Concavity in a coupling for a lattice exciton on two triangles that share a side

The bonds ⟨ij⟩ are 1–2, 1–3, 2–3, 2–4, 3–4. An electron hops with amplitude −t and a hole with −t′. They have energy U on the same site and V on bonded sites. Bound the lowest eigenvalue E(U) over the whole range given, and at its midpoint the ground-state mean O of dH/dU, which is the projector on sharing a site.
  (a) t = 2; t′ = 1; V = −2; −15 ≤ U ≤ −9
  (b) t = 2; t′ = 2; V = 0; −5 ≤ U ≤ −1
  (c) t = 1; t′ = 3; V = −2; −10 ≤ U ≤ −6
  (d) t = 1; t′ = 4; V = 0; −5 ≤ U ≤ −3

Bounds are rounded outwards (lower ones down, upper ones up). Percentages come from the rounded numbers as printed.

(a) Let ψ depend on the particles' sites, in the order named. No off-diagonal element is positive, so by Perron–Frobenius some ground state is nonnegative and has every symmetry. Up to the site permutations (1 4) and (2 3), the amplitudes (with their weights) are ψ₁ on [1,1] (2), ψ₂ on [1,2] (4), ψ₃ on [1,4] (2), ψ₄ on [2,1] (4), ψ₅ on [2,2] (2), ψ₆ on [2,3] (2). The weight w counts the configurations that share an amplitude. H is symmetric for the squared norm Σ wψ², and ⟨H⟩ = Σ wψ(Hψ)/Σ wψ². On the amplitudes, H acts as
  (Hψ)₁ = Uψ₁ − 2ψ₂ − 4ψ₄
  (Hψ)₂ = −ψ₁ − 3ψ₂ − ψ₃ − 2ψ₅ − 2ψ₆
  (Hψ)₃ = −2ψ₂ − 4ψ₄
  (Hψ)₄ = −2ψ₁ − 2ψ₃ − 4ψ₄ − ψ₅ − ψ₆
  (Hψ)₅ = −4ψ₂ − 2ψ₄ + Uψ₅ − 3ψ₆
  (Hψ)₆ = −4ψ₂ − 2ψ₄ − 3ψ₅ − 2ψ₆

For any positive ψ, the lowest level is a weighted average of the entry-by-entry ratios Hψ/ψ, as the overlap of ψ with that nonnegative ground state shows. So the least ratio is a lower bound (Barta). Barta's bound at the two ends:
  at U = −15, ψ = (20, 8, 3, 7, 35, 10) gives Hψ = (−344, −137, −44, −119, −601, −171) and E ≥ −86/5 = −17.2
  at U = −9, ψ = (34, 22, 10, 20, 57, 28) gives Hψ = (−430, −280, −124, −253, −725, −355) and E ≥ −140/11 ≥ −12.73
A minimum of linear functions is concave, so in between E lies above the chord through these bounds: E ≥ −6.025 + 0.745U.

The trial state (6, 3, 1, 3, 11, 4) gives
  E ≤ [−216 − 552 − 36 − 492 − 660 − 472 + (72 + 242)U]/(72 + 36 + 2 + 36 + 242 + 32) = (−2428 + 314U)/420,
so −14.965 ≤ E(−12) ≤ −14.75. The midpoint's ground state is a trial state at both ends, so E(midpoint ± s) ≤ E(midpoint) ± sO. Thus (−12.73 + 14.75)/3 ≤ O ≤ (−14.75 + 17.2)/3, or 0.673 ≤ O ≤ 0.817. Numerically (uncertified) E(−12) ≈ −14.767 and O ≈ 0.750, so the range is 19% of |O|.

(b) Now
  (Hψ)₁ = Uψ₁ − 4ψ₂ − 4ψ₄
  (Hψ)₂ = −2ψ₁ − 2ψ₂ − 2ψ₃ − 2ψ₅ − 2ψ₆
  (Hψ)₃ = −4ψ₂ − 4ψ₄
  (Hψ)₄ = −2ψ₁ − 2ψ₃ − 2ψ₄ − 2ψ₅ − 2ψ₆
  (Hψ)₅ = −4ψ₂ − 4ψ₄ + Uψ₅ − 4ψ₆
  (Hψ)₆ = −4ψ₂ − 4ψ₄ − 4ψ₅

Barta's bound at the two ends:
  at U = −5, ψ = (31, 27, 18, 27, 51, 35) gives Hψ = (−371, −324, −216, −324, −611, −420) and E ≥ −12
  at U = −1, ψ = (36, 43, 33, 43, 59, 55) gives Hψ = (−380, −452, −344, −452, −623, −580) and E ≥ −623/59 ≥ −10.56
The chord gives E ≥ −10.2 + 0.36U.

The trial state (7, 7, 5, 7, 11, 9) gives
  E ≤ [−784 − 2184 − 560 − 2184 − 2024 − 1800 + (98 + 242)U]/(98 + 196 + 50 + 196 + 242 + 162) = (−9536 + 340U)/944,
so −11.280 ≤ E(−3) ≤ −11.18. The ends then give (−10.56 + 11.18)/2 ≤ O ≤ (−11.18 + 12)/2, or 0.310 ≤ O ≤ 0.410. Numerically E(−3) ≈ −11.184 and O ≈ 0.364, so the range is 27% of |O|.

(c) Now
  (Hψ)₁ = Uψ₁ − 6ψ₂ − 2ψ₄
  (Hψ)₂ = −3ψ₁ − 5ψ₂ − 3ψ₃ − ψ₅ − ψ₆
  (Hψ)₃ = −6ψ₂ − 2ψ₄
  (Hψ)₄ = −ψ₁ − ψ₃ − 3ψ₄ − 3ψ₅ − 3ψ₆
  (Hψ)₅ = −2ψ₂ − 6ψ₄ + Uψ₅ − 4ψ₆
  (Hψ)₆ = −2ψ₂ − 6ψ₄ − 4ψ₅ − 2ψ₆

Barta's bound at the two ends:
  at U = −10, ψ = (26, 17, 10, 20, 46, 25) gives Hψ = (−402, −264, −142, −309, −714, −388) and E ≥ −264/17 ≥ −15.53
  at U = −6, ψ = (34, 31, 19, 35, 60, 45) gives Hψ = (−460, −419, −256, −473, −812, −602) and E ≥ −203/15 ≥ −13.54
The chord gives E ≥ −10.555 + 0.4975U.

The trial state (8, 6, 3, 7, 14, 9) gives
  E ≤ [−800 − 2064 − 300 − 2828 − 2520 − 2304 + (128 + 392)U]/(128 + 144 + 18 + 196 + 392 + 162) = (−10816 + 520U)/1040,
so −14.535 ≤ E(−8) ≤ −14.4. The ends then give (−13.54 + 14.4)/2 ≤ O ≤ (−14.4 + 15.53)/2, or 0.430 ≤ O ≤ 0.565. Numerically E(−8) ≈ −14.407 and O ≈ 0.495, so the range is 27% of |O|.

(d) Now
  (Hψ)₁ = Uψ₁ − 8ψ₂ − 2ψ₄
  (Hψ)₂ = −4ψ₁ − 4ψ₂ − 4ψ₃ − ψ₅ − ψ₆
  (Hψ)₃ = −8ψ₂ − 2ψ₄
  (Hψ)₄ = −ψ₁ − ψ₃ − ψ₄ − 4ψ₅ − 4ψ₆
  (Hψ)₅ = −2ψ₂ − 8ψ₄ + Uψ₅ − 5ψ₆
  (Hψ)₆ = −2ψ₂ − 8ψ₄ − 5ψ₅

Barta's bound at the two ends:
  at U = −5, ψ = (23, 21, 15, 23, 39, 29) gives Hψ = (−329, −304, −214, −333, −566, −421) and E ≥ −421/29 ≥ −14.52
  at U = −3, ψ = (33, 35, 26, 37, 56, 47) gives Hψ = (−453, −479, −354, −508, −769, −646) and E ≥ −646/47 ≥ −13.75
The chord gives E ≥ −12.595 + 0.385U.

The trial state (7, 7, 5, 8, 13, 10) gives
  E ≤ [−1008 − 2772 − 720 − 3584 − 3328 − 2860 + (98 + 338)U]/(98 + 196 + 50 + 256 + 338 + 200) = (−14272 + 436U)/1138,
so −14.135 ≤ E(−4) ≤ −14.07. The ends then give (−13.75 + 14.07) ≤ O ≤ (−14.07 + 14.52), or 0.320 ≤ O ≤ 0.450. Numerically E(−4) ≈ −14.078 and O ≈ 0.375, so the range is 35% of |O|.